The best order of 7 unequal ions on a ring

7 classical particles move on a circle of radius 1: 2 of kind A (charge q = 1), 2 of kind B (charge q = 3), 2 of kind C (charge q = 4) and 1 of kind D (charge q = 6). A pair at chord distance r adds qq′/r. Find the order in the ground state, and enclose its energy E₀.

Bounds, including the cost of other orders, are rounded outwards (lower ones down, upper ones up), and the closest rival's energy down and its slack up. Percentages come from the printed bounds.

Clusters first. Each pair is best off diametrically opposite, which gives AA 1 × 0.5, AB 4 × 1.5, AC 4 × 2, AD 2 × 3, BB 1 × 4.5, BC 4 × 6, BD 2 × 9, CC 1 × 8, CD 2 × 12. So E₀ ≥ 99. The sum of a triple's three such pair energies has the minimum (certified as below) AAB 3.954 (×2), AAC 5.032 (×2), AAD 7.158 (×1), ABB 8.437 (×2), ABC 10.611 (×8), ABD 14.895 (×4), ACC 13.321 (×2), ACD 18.665 (×4), BBC 19.019 (×2), BBD 25.733 (×1), BCC 23.051 (×2), BCD 30.938 (×4), CCD 36.823 (×1). Each pair lies in 5 triples, and dividing the total by 5 gives E₀ ≥ 111.64. The 35 clusters of 4, divided by 10, give 121.80. The 21 clusters of 5, divided by 10, give 130.44.

In a fixed cyclic order a pair's angle θ stays between 0 and 2π, and with r = 2 sin(θ/2) its energy has a second derivative of at least (1/8)qq′. Under shifts δ with Σqδ = 0, the pairs' Taylor terms ½ × (1/8)qq′(δ − δ′)² add up to (11/8)Σqδ², as Σq = 22. So trial angles with net torques G (per radian) bound their whole order by E ≥ E_trial − Σ (2/11)G²/q. Take ACBBCAD at 0, 44, 101.8, 154.2, 212.1, 256.1, 308 degrees. For each later particle, a row gives the distance, the pair energy and the torque on that particle, each calculated from the angles.
A₁ | 0.749, 5.3389343, 6.607 | 1.552, 1.9328741, 0.785 | 1.95, 1.5388384, 0.176 | 1.922, 2.0811204, −0.299 | 1.575, 0.6349423, −0.248 | 0.877, 6.8435161, −7.016
C₂ | 0.967, 12.4151018, 11.245 | 1.64, 7.3157182, 2.552 | 1.989, 8.0433316, 0.419 | 1.922, 2.0811204, −0.299 | 1.486, 16.1475928, −7.27
B₃ | 0.883, 10.1923904, 10.357 | 1.641, 7.31127, 2.545 | 1.95, 1.5385315, 0.175 | 1.948, 9.2404744, −1.075
B₄ | 0.968, 12.3955114, 11.204 | 1.553, 1.931505, 0.783 | 1.948, 9.2404744, 1.075
C₅ | 0.749, 5.3389343, 6.607 | 1.485, 16.1602969, 7.288
A₆ | 0.875, 6.8557853, 7.044
particle | G | slack
A₁ | −0.005 | 4.5×10⁻⁶
C₂ | −0.04 | 7.3×10⁻⁵
B₃ | 0.028 | 4.8×10⁻⁵
B₄ | 0.023 | 3.2×10⁻⁵
C₅ | −0.026 | 3.1×10⁻⁵
A₆ | −0.026 | 0.00012
D₇ | 0.046 | 6.4×10⁻⁵
The rows' pair energies sum to 18.3702256 + 46.0028648 + 28.2826663 + 23.5674908 + 21.4992312 + 6.8557853. The minimum for ACBBCAD is therefore in [144.57789, 144.57827].

trial for ACBBCAD | lower | upper | gap/E₀
equal spacing | 138.7 | 145.5 | 4.7%
equilibrium rounded to 5° | 143.3 | 144.8 | 1.0%
equilibrium rounded to 1° | 144.5711 | 144.5791 | 0.0055%
equilibrium rounded to 0.1° | 144.57789 | 144.57827 | 0.00026%
Measured from the final upper bound, the cluster bounds leave 32%, 23%, 16% and 9.8%.

The closest rival, ABCBCAD, taken at 0, 38.8, 96.6, 154.7, 212.8, 256.8, 308.7, has the torques −0.002, −0.032, 0.002, −0.011, 0.011, −0.006, 0.038, so it can't go below its energy less its slack, 144.5946 − 0.0002 = 144.5944. Certifying all 48 orders (up to rotation and reflection) at their equilibria, in interval arithmetic, took 0.08 s. The table has the lowest 14 and the highest two.
rank | order | spacings, each to the nearest degree | E, at least
1 | ACBBCAD | 44, 58, 52, 58, 44, 52, 52 | 144.57821
2 | ABCBCAD | 39, 58, 58, 58, 44, 52, 51 | 144.5946
3 | ABBCCAD | 39, 52, 58, 64, 44, 52, 51 | 144.6268
4 | ABCCBAD | 39, 58, 64, 58, 39, 51, 51 | 144.6377
5 | ACACBBD | 44, 43, 43, 58, 53, 68, 52 | 144.6499
6 | ABCACBD | 39, 58, 43, 43, 58, 68, 51 | 144.6765
7 | ABDACBC | 38, 68, 52, 44, 58, 58, 42 | 144.684
8 | ABCADBC | 38, 57, 44, 52, 68, 58, 42 | 144.709
9 | ABCBDAC | 38, 58, 59, 68, 52, 44, 42 | 144.711
10 | ABCCABD | 39, 58, 64, 43, 38, 67, 51 | 144.721
11 | ABBDACC | 38, 52, 68, 52, 44, 64, 42 | 144.727
12 | ABBCACD | 39, 52, 58, 43, 43, 74, 51 | 144.749
13 | ABACCBD | 38, 38, 42, 64, 59, 68, 51 | 144.761
14 | ABCCADB | 37, 58, 64, 44, 52, 67, 38 | 144.768
47 | AABCCDB | 24, 36, 57, 64, 75, 67, 36 | 145.220
48 | AABCDCB | 24, 36, 57, 75, 75, 57, 36 | 145.304
The first equilibrium's energy is at most 144.57822. So 144.57821 ≤ E₀ ≤ 144.57822, and the ground state is ACBBCAD. Any inequivalent order costs at least 0.016 more, about 0.011% of E₀.